NH₂⁸⁺ as an unsymmetric line, lowest π state: a lower bound from the local energy of a combination of Slater functions

An electron moves around these fixed nuclei, with positions (x, y, z) in bohr:
  1: charge 7 at (0, 0, 0.001)
  2: charge 1 at (0, 0, 0.501)
  3: charge 1 at (0, 0, −0.699)
E is the lowest level that is odd in x. In atomic units, without the constant repulsion between the nuclei, H = −∇²/2 + V, where V is the sum over the nuclei of −(charge)/(distance from the nucleus). The lowest such state is χ = x times a positive function, as it has no nodes beyond those that its symmetry forces. Since ∇²χ = 0, ∇²(χf) = χΔf, where Δf = ∇²f + 2∇χ·∇f/χ.
A variational calculation with many Gaussians gives E ≈ −8.644 (computed). The task is to prove a lower bound without a basis set.

Terms that are alike share a coefficient, and are written as sums:
  Σ is over all the nuclei
  Σ_A is over nucleus 1
  Σ_B is over nucleus 2
  Σ_C is over nucleus 3
  Σ_K is over the pair (1, 2), 0.50 apart
  Σ_L is over the pair (1, 3), 0.70 apart
  Σ_M is over the pair (2, 3), 1.2 apart
  Σ_T is over the triple (1, 2, 3)
Inside a sum, a, b and d are the electron's distances from the first, second and third nucleus. So |∇a| = 1 and Δa = 4/a, and c = ∇a·∇b is the cosine of the angle between the directions to the two nuclei. Also r² = x² + y² + z².

For a positive function P, which may have cusps but no kink across a surface, the local energy of φ = χP is
  W = Hφ/φ = V − ΔP/(2P).
For any state ψ of this symmetry, integration by parts gives ⟨ψ|H − W|ψ⟩ = ∫|∇ψ − ψ∇φ/φ|²/2 ≥ 0, so E ≥ inf W (Barta's inequality). If P is a linear combination of fixed functions, W ≥ a given bound is one linear constraint on the coefficients for each point, so the best bound comes from linear programs, and needs no integrals. Only a few constraints are active. Adding a multiple of f to P changes W at the rate ((V − W)f − Δf/2)/P. The sum of these rates, weighted by the active constraints' Lagrange multipliers, is the rate at which the best bound starts to change, so it gives the coefficient's sign. The exception is an f that outgrows P far away, as a negative coefficient would then make P negative. Limits are for ε → 0⁺. Where W diverges, the constraint is that its leading coefficient is not negative, and the rates are those of that coefficient. The rates use the printed coefficients. Multipliers and optimized values are only computed. The multipliers add up to 1, apart from those where W diverges, and negligible ones are left out. “Proved” means that P > 0 and W ≥ the bound were verified for all configurations by interval arithmetic on boxes, with 1/r as a coordinate far away, and with each pole bounded through its coefficient. Proved bounds are rounded down, and the gaps and their percentages come from the bounds and E as printed.

Far away, W tends to −k²/2 if P falls off as exp(−kr), so the bound can only approach E if k ≤ √(−2E) ≈ 4.16. Start with equal orbitals on all the nuclei, P = Σ(exp(−3.6a)). At a nucleus, W has a pole with coefficient 7.2/P minus the charge. For one nucleus of each kind:
  nucleus 1: P ≈ 1.246, coefficient −1.222
  nucleus 2: P ≈ 1.179, coefficient 5.107
  nucleus 3: P ≈ 1.094, coefficient 5.581
A negative pole leaves W unbounded below, so this gives no bound.

Each new term comes from a scan of simple ones, with exponents and constants sized from the variational calculation. Every candidate in turn is added, with all the coefficients roughly optimized, and is set aside if that fails or makes them very large. One of the rest is picked by how close its bound comes to the computed E, with a penalty for a long formula. The other candidates shown are sampled afterwards, favouring those that gain, but leaving out any that beat it or nearly tie. Pairs of the candidates shown are tried too, though some may be skipped. A pair is kept only if it looks clearly better than those tried that include the term picked and have no tiny coefficient. The search also tries dropping a term that it added earlier. These tries are reported only when they are adopted.

Round 1. About 110 candidates are tried for a term βf, including these:
  f = Σ_L(exp(−3.6a)/(2 + b)), Δf = Σ_L((−14.4/(a(2 + b)) + 12.96/(2 + b) − 4/(b(2 + b)²) + 7.2c/(2 + b)² + 2/(2 + b)³) exp(−3.6a)).
  f = Σ_M(exp(−1.8a − 1.8b)), Δf = Σ_M((−7.2/a − 7.2/b + 6.48(1 + c)) exp(−1.8a − 1.8b)).
  f = Σ_A(exp(−3.6a)/(2 + a)), Δf = Σ_A((−14.4/(a(2 + a)) + 12.96/(2 + a) − 4/(a(2 + a)²) + 7.2/(2 + a)² + 2/(2 + a)³) exp(−3.6a)).
  f = Σ_L(exp(−2.88a − 0.72b)), Δf = Σ_L((−11.52/a − 2.88/b + 0.5184(17 + 8c)) exp(−2.88a − 0.72b)).
  f = exp(−6√(1 + r²)), Δf = (36r²/(1 + r²) + 6r²/((1 + r²)√(1 + r²)) − 30/√(1 + r²)) exp(−6√(1 + r²)).
With all the coefficients optimized again:
  f | best β | bound
  Σ_L(exp(−3.6a)/(2 + b)) | 33 | −11.4
  Σ_M(exp(−1.8a − 1.8b)) | −2.6 | −12.8
  Σ_A(exp(−3.6a)/(2 + a)) | 18 | −9.6
  Σ_L(exp(−2.88a − 0.72b)) | no bound
  exp(−6√(1 + r²)) | −100 | −13.8
Keep Σ_A(exp(−3.6a)/(2 + a)), so that P = Σ(exp(−3.6a)) + β Σ_A(exp(−3.6a)/(2 + a)).
With β = 20, E ≥ −9.61 is proved, which leaves a gap of 0.97 to the computed E.
At the optimum, the active constraints are:
  (1) (0, 0, 0.27), 0.23 from nucleus 2: multiplier 0.54
  (2) (0, 0, −0.36), 0.34 from nucleus 3: multiplier 0.46

Round 2. About 110 candidates are tried for a term γf, including these:
  f = Σ_A(exp(−3.6a)/(0.5 + a)), Δf = Σ_A((−14.4/(a(0.5 + a)) + 12.96/(0.5 + a) − 4/(a(0.5 + a)²) + 7.2/(0.5 + a)² + 2/(0.5 + a)³) exp(−3.6a)).
  f = Σ_M(exp(−5a − 5b)), Δf = Σ_M((−20/a − 20/b + 50 + 50c) exp(−5a − 5b)).
  f = Σ_A(exp(−3.6a)), Δf = Σ_A((12.96 − 14.4/a) exp(−3.6a)).
  f = Σ_L(exp(−2.88a − 0.72b)).
  f = Σ_M(exp(−1.8a − 3.6b)), Δf = Σ_M((−7.2/a − 14.4/b + 3.24(5 + 4c)) exp(−1.8a − 3.6b)).
  f = Σ_C(a exp(−3.6a)), Δf = Σ_C((4/a − 21.6 + 12.96a) exp(−3.6a)). It outgrows P far away, so γ ≥ 0.
  f = Σ_K((b² − a²) exp(−10b)), Δf = Σ_K((40a²/b − 80b − 100a² + 40ac + 100b²) exp(−10b)).
With all the coefficients optimized again:
  f | rates at (1), (2) | weighted sum | best γ | bound
  Σ_A(exp(−3.6a)/(0.5 + a)) | 0.21, 0.048 | 0.14 | 2.4 | −9.54
  Σ_M(exp(−5a − 5b)) | 0.019, 0.023 | 0.021 | 83 | −9.15
  Σ_A(exp(−3.6a)) | −0.14, −0.043 | −0.095 | −2.9 | −9.40
  Σ_L(exp(−2.88a − 0.72b)) | −0.29, 0.37 | 0.014 | no gain (meaning under about 1% of what is left to gain)
  Σ_M(exp(−1.8a − 3.6b)) | −0.0019, 0.21 | 0.096 | no gain
  Σ_C(a exp(−3.6a)) | −0.14, −0.20 | −0.17 | no gain
  Σ_K((b² − a²) exp(−10b)) | 0.23, −0.00093 | 0.12 | 0.20 | −9.58
Keep Σ_M(exp(−5a − 5b)), so that P = Σ(exp(−3.6a)) + β Σ_A(exp(−3.6a)/(2 + a)) + γ Σ_M(exp(−5a − 5b)).
With γ = 80 and β = 30, E ≥ −9.16 is proved, which leaves a gap of 0.52.
At the optimum, the active constraint is:
  (1) (0.5, 0, −0.3), 0.58 from nucleus 1: multiplier 1

Round 3. So far k = 3.6. Try other values in P = Σ(exp(−ka)) + β Σ_A(exp(−ka)/(2 + a)) + γ Σ_M(exp(−5a − 5b)), optimizing the coefficients for each:
  k = 2.9: set aside (meaning that the optimization failed, or made a coefficient far larger)
  k = 3.3: set aside
  k = 3.6: −9.15
  k = 3.9: set aside
  k = 4.1: set aside
So k stays at 3.6.

Round 4. About 110 candidates are tried for a term δf, including these:
  f = Σ_C(exp(−6a)), Δf = Σ_C((36 − 24/a) exp(−6a)).
  f = Σ_M((a − b) exp(−3.6a)), Δf = Σ_M((4/a − 14.4(a − b)/a − 4/b + 7.2(c − 1) + 12.96(a − b)) exp(−3.6a)).
  f = Σ_B(a exp(−3.6a)), Δf = Σ_B((4/a − 21.6 + 12.96a) exp(−3.6a)). It outgrows P far away, so δ ≥ 0.
  f = Σ_M(exp(−3.6b)/(0.5 + a)), Δf = Σ_M((−14.4/(b(0.5 + a)) + 12.96/(0.5 + a) − 4/(a(0.5 + a)²) + 7.2c/(0.5 + a)² + 2/(0.5 + a)³) exp(−3.6b)).
  f = exp(−3.6√(0.3 + r²)), Δf = (12.96r²/(0.3 + r²) + 3.6r²/((0.3 + r²)√(0.3 + r²)) − 18/√(0.3 + r²)) exp(−3.6√(0.3 + r²)).
  f = Σ_A(a² exp(−10a)), Δf = Σ_A((10 − 80a + 100a²) exp(−10a)).
  f = Σ_A(a exp(−10a)), Δf = Σ_A((4/a − 60 + 100a) exp(−10a)).
With all the coefficients optimized again:
  f | rate at (1) | best δ | bound
  Σ_C(exp(−6a)) | −0.060 | −0.65 | −9.14
  Σ_M((a − b) exp(−3.6a)) | 0.072 | 0.45 | −9.13
  Σ_B(a exp(−3.6a)) | −0.051 | no gain
  Σ_M(exp(−3.6b)/(0.5 + a)) | 0.023 | no gain
  exp(−3.6√(0.3 + r²)) | 0.037 | 6.8 | −9.12
  Σ_A(a² exp(−10a)) | −0.00095 | no gain
  Σ_A(a exp(−10a)) | −0.010 | −25 | −8.99
Keep Σ_A(a exp(−10a)), so that P = Σ(exp(−3.6a)) + β Σ_A(exp(−3.6a)/(2 + a)) + γ Σ_M(exp(−5a − 5b)) + δ Σ_A(a exp(−10a)).
With δ = −30, γ = 200 and β = 43, E ≥ −9.01 is proved, which leaves a gap of 0.37.
At the optimum, the active constraints are:
  (1) (0.6, 0, −0.4), 0.67 from nucleus 3: multiplier 0.66
  (2) (0.4, 0, 0.3), 0.45 from nucleus 2: multiplier 0.17
  (3) (0.2, 0, 0.2), 0.28 from nucleus 1: multiplier 0.17

Round 5. About 100 candidates are tried for a term ηf, including these:
  f = Σ_M((a² − b²) exp(−6a)), Δf = Σ_M((−48a + 24b²/a + 36a² − 36b² + 24bc) exp(−6a)).
  f = Σ_B(exp(−3.6a)), Δf = Σ_B((12.96 − 14.4/a) exp(−3.6a)).
  f = Σ_M((a + b) exp(−1.8a − 1.8b)), Δf = Σ_M((4/a − 7.2(a + b)/a + 4/b − 7.2(a + b)/b − 7.2(1 + c) + 6.48(1 + c)(a + b)) exp(−1.8a − 1.8b)). It outgrows P far away, so η ≥ 0.
  f = Σ_L(a² exp(−3.6b)), Δf = Σ_L((10 − 14.4a²/b + 12.96a² − 14.4ac) exp(−3.6b)). It outgrows P far away, so η ≥ 0.
  f = z² exp(−3.6√(0.3 + r²))/(0.3 + r²), Δf = (2/(0.3 + r²) − 32.4z²/((0.3 + r²)√(0.3 + r²)) − 18z²/(0.3 + r²)² + 12.96r²z²/(0.3 + r²)² + 18r²z²/((0.3 + r²)²√(0.3 + r²)) + 8r²z²/(0.3 + r²)³) exp(−3.6√(0.3 + r²)).
  f = Σ_L(exp(−5a − 5b)), Δf = Σ_L((−20/a − 20/b + 50 + 50c) exp(−5a − 5b)).
One more from the sample is left out, because its weighted sum of rates is unreliable.
With all the coefficients optimized again:
  f | rates at (1), (2), (3) | weighted sum | best η | bound
  Σ_M((a² − b²) exp(−6a)) | 0.0052, 0.12, 0.24 | 0.065 | 0.30 | −8.98
  Σ_B(exp(−3.6a)) | −0.044, 0.087, −0.23 | −0.053 | no gain
  Σ_M((a + b) exp(−1.8a − 1.8b)) | 0.080, −0.054, −0.21 | 0.0079 | no gain
  Σ_L(a² exp(−3.6b)) | −0.12, −0.025, −0.024 | −0.088 | no gain
  z² exp(−3.6√(0.3 + r²))/(0.3 + r²) | 0.033, 0.025, −0.0021 | 0.026 | 7.4 | −8.90
  Σ_L(exp(−5a − 5b)) | −0.0081, −0.0030, −0.0065 | −0.0070 | −3.1 | −8.97
Keep z² exp(−3.6√(0.3 + r²))/(0.3 + r²), so that P = Σ(exp(−3.6a)) + β Σ_A(exp(−3.6a)/(2 + a)) + γ Σ_M(exp(−5a − 5b)) + δ Σ_A(a exp(−10a)) + ηz² exp(−3.6√(0.3 + r²))/(0.3 + r²).
With η = 7, δ = −60, γ = 380 and β = 80, E ≥ −8.91 is proved, which leaves a gap of 0.27.
At the optimum, the active constraints are:
  (1) (0.7, 0, 0), 0.70 from nucleus 1: multiplier 0.49
  (2) (0.4, 0, 0.4), 0.41 from nucleus 2: multiplier 0.34
  (3) (0.2, 0, 0.2), 0.28 from nucleus 1: multiplier 0.17

Round 6. About 100 candidates are tried for a term ζf, including these:
  f = Σ_K(exp(−3a − 3b)), Δf = Σ_K((−12/a − 12/b + 18 + 18c) exp(−3a − 3b)).
  f = Σ_M(b exp(−3.6a)), Δf = Σ_M((4/b − 14.4b/a + 12.96b − 7.2c) exp(−3.6a)). It outgrows P far away, so ζ ≥ 0.
  f = Σ_K(exp(−3.6a)/(0.5 + b)), Δf = Σ_K((−14.4/(a(0.5 + b)) + 12.96/(0.5 + b) − 4/(b(0.5 + b)²) + 7.2c/(0.5 + b)² + 2/(0.5 + b)³) exp(−3.6a)).
  f = Σ_L(exp(−1.8a − 3.6b)), Δf = Σ_L((−7.2/a − 14.4/b + 3.24(5 + 4c)) exp(−1.8a − 3.6b)).
  f = Σ_A(a exp(−6a)), Δf = Σ_A((4/a − 36 + 36a) exp(−6a)).
  f = Σ_K(exp(−0.72a − 2.88b)), Δf = Σ_K((−2.88/a − 11.52/b + 0.5184(17 + 8c)) exp(−0.72a − 2.88b)).
  f = Σ_L(exp(−3.6a)/(0.5 + b)), Δf = Σ_L((−14.4/(a(0.5 + b)) + 12.96/(0.5 + b) − 4/(b(0.5 + b)²) + 7.2c/(0.5 + b)² + 2/(0.5 + b)³) exp(−3.6a)).
With all the coefficients optimized again:
  f | rates at (1), (2), (3) | weighted sum | best ζ | bound
  Σ_K(exp(−3a − 3b)) | −0.015, 0.056, 0.12 | 0.032 | 4.2 | −8.823
  Σ_M(b exp(−3.6a)) | −0.0499, 0.177, −0.219 | −0.0015 | no gain
  Σ_K(exp(−3.6a)/(0.5 + b)) | −0.011, 0.050, 0.17 | 0.041 | 3.3 | −8.817
  Σ_L(exp(−1.8a − 3.6b)) | −0.011, −0.0096, −0.021 | −0.012 | −1.5 | −8.880
  Σ_A(a exp(−6a)) | 0.0015, 0.0034, 0.0035 | 0.0025 | 5.4 | −8.893
  Σ_K(exp(−0.72a − 2.88b)) | −0.012, 0.19, −0.061 | 0.048 | 0.79 | −8.878
  Σ_L(exp(−3.6a)/(0.5 + b)) | −0.0057, −0.031, −0.036 | −0.019 | −3.2 | −8.863
Keep Σ_K(exp(−3.6a)/(0.5 + b)), so that P = Σ(exp(−3.6a)) + β Σ_A(exp(−3.6a)/(2 + a)) + γ Σ_M(exp(−5a − 5b)) + δ Σ_A(a exp(−10a)) + ηz² exp(−3.6√(0.3 + r²))/(0.3 + r²) + ζ Σ_K(exp(−3.6a)/(0.5 + b)).
With ζ = 3, η = 9, δ = −80, γ = 180 and β = 100, E ≥ −8.823 is proved, which leaves a gap of 0.18.
At the optimum, the active constraints are:
  (1) (0.7, 0, −0.1), 0.71 from nucleus 1: multiplier 0.57
  (2) (0.4, 0, −0.5), 0.45 from nucleus 3: multiplier 0.25
  (3) (0.2, 0, 0.2), 0.28 from nucleus 1: multiplier 0.14
  (4) (0, 0, −0.3), 0.30 from nucleus 1: multiplier 0.04

Round 7. About 100 candidates are tried for a term κf, including these:
  f = exp(−6√(1 + r²)).
  f = Σ_M(exp(−3.6a − 1.8b)), Δf = Σ_M((−14.4/a − 7.2/b + 3.24(5 + 4c)) exp(−3.6a − 1.8b)).
  f = Σ_M(exp(−1.8a − 1.8b)).
  f = Σ_L(exp(−1.8a − 1.8b)/(a + b)), Δf = Σ_L((−7.2/(a(a + b)) − 7.2/(b(a + b)) + 6.48(1 + c)/(a + b) − 4/(a(a + b)²) − 4/(b(a + b)²) + 7.2(1 + c)/(a + b)² + 4(1 + c)/(a + b)³) exp(−1.8a − 1.8b)).
  f = Σ_T(abd exp(−1.2a − 1.2b − 1.2d)). It outgrows P far away, so κ ≥ 0.
One more from the sample is left out, because its weighted sum of rates is unreliable.
With all the coefficients optimized again:
  f | rates at (1), (2), (3), (4) | weighted sum | best κ | bound
  exp(−6√(1 + r²)) | 0.00044, 0.00025, −0.00081, −0.00069 | 0.00017 | 620 | −8.757
  Σ_M(exp(−3.6a − 1.8b)) | −0.0014, 0.0039, 0.0012, −0.0033 | 0.00021 | no gain
  Σ_M(exp(−1.8a − 1.8b)) | 0.0093, 0.046, −0.041, −0.035 | 0.0097 | 3.5 | −8.801
  Σ_L(exp(−1.8a − 1.8b)/(a + b)) | −0.015, 0.16, −0.054, 0.50 | 0.044 | 4.2 | −8.785
  Σ_T(abd exp(−1.2a − 1.2b − 1.2d)) | −0.010, −0.036, −0.032, −0.031 | −0.020 | no gain
Keep exp(−6√(1 + r²)), so that P = Σ(exp(−3.6a)) + β Σ_A(exp(−3.6a)/(2 + a)) + γ Σ_M(exp(−5a − 5b)) + δ Σ_A(a exp(−10a)) + ηz² exp(−3.6√(0.3 + r²))/(0.3 + r²) + ζ Σ_K(exp(−3.6a)/(0.5 + b)) + κ exp(−6√(1 + r²)).
With κ = 600, ζ = 4, η = 12, δ = −47, γ = 330 and β = 110, E ≥ −8.759 is proved, which leaves a gap of 0.12.

In all, P = Σ(exp(−3.6a)) + 110 Σ_A(exp(−3.6a)/(2 + a)) + 330 Σ_M(exp(−5a − 5b)) − 47 Σ_A(a exp(−10a)) + 12z² exp(−3.6√(0.3 + r²))/(0.3 + r²) + 4 Σ_K(exp(−3.6a)/(0.5 + b)) + 600 exp(−6√(1 + r²))
gives E ≥ −8.759. The gap is 1.3% of the binding energy, −E.